The saturation field of a spin-(1, ½, 1, ½) Heisenberg strip with four sites, one triangle and one pendant spin per cell

Each cell n ∈ ℤ has spins aₙ, bₙ, cₙ and dₙ of lengths 1, ½, 1 and ½ (ħ = 1), and

H = H₀ − h Sᶻ_total, with H₀ = Σₙ [aₙ·bₙ + aₙ·cₙ + aₙ·aₙ₊₁ + bₙ·cₙ + cₙ·dₙ].

Bracket h_sat, the least h at which the polarized state is a ground state.

Upper bounds are rounded up.

The polarized state has ⟨H₀⟩ = 3 × 1/2 + 2 × 1 = 3.5 per cell. A magnon (one spin lowered by a step) of momentum k costs an eigenvalue of h + T, where the Hermitian matrix T has

T_aa = −3.5 + 2 cos k, T_bb = −2, T_cc = −2, T_dd = −1, T_ab = 0.5√2, T_ac = 1, T_ad = 0, T_bc = 0.5√2, T_bd = 0, T_cd = 0.5√2.

With u = cos k, det(h + T) = h⁴ + 2uh³ − 8.5h³ − 10uh² + 23h² + 14uh − 21.5h − 5u + 5. This is h(h − 1)(h − 3)(h − 2.5) at k = 0 and h⁴ − 10.5h³ + 33h² − 35.5h + 10 at k = π. Over all k, the largest root in h occurs at k = π. Below it a magnon lowers the energy, so h_sat ≥ h₁ ≈ 5.83998.

For each spin let ν = s − Sᶻ and β = S⁺/√(2s). Then, summing the quadratic form over sites, H = const + β†(h + T)β + V, with

V = Σₙ [ν(aₙ)ν(bₙ) + ν(aₙ)ν(cₙ) + ν(aₙ)ν(aₙ₊₁) + ν(bₙ)ν(cₙ) + ν(cₙ)ν(dₙ) + (h − 3.5) ν(aₙ)(ν(aₙ) − 1)/2 + (h − 2) ν(cₙ)(ν(cₙ) − 1)/2].

Every part is nonnegative at h₁, so h_sat = h₁ exactly.

For comparison, H is the sum of the translates of

K = a₁·b₁ + a₁·c₁ + a₁·a₂ + b₁·c₁ + c₁·d₁ − h[(1/2) (aᶻ₁ + aᶻ₂) + bᶻ₁ + cᶻ₁ + dᶻ₁],

whose polarized state lies below all its states with 1, 2, 3 and 4 magnons beyond h ≈ 6.484, 5.698, 3.657 and 2.705 respectively (no larger number needs more than the highest of these), so h_sat ≤ 6.484. Adding to K the best terms that cancel between translates gives 5.83999.

With coupling g on cₙ·dₙ, the cluster a₁…c₂ confirms each h₁ as h_sat to 0.00001:

g | h₁ | reached at
−1 | 5.7959 | k = π
0.25 | 5.8172 | k = π
0.5 | 5.8235 | k = π
1.5 | 5.8643 | k = π
2 | 5.9033 | k = π
3 | 6.1182 | k = π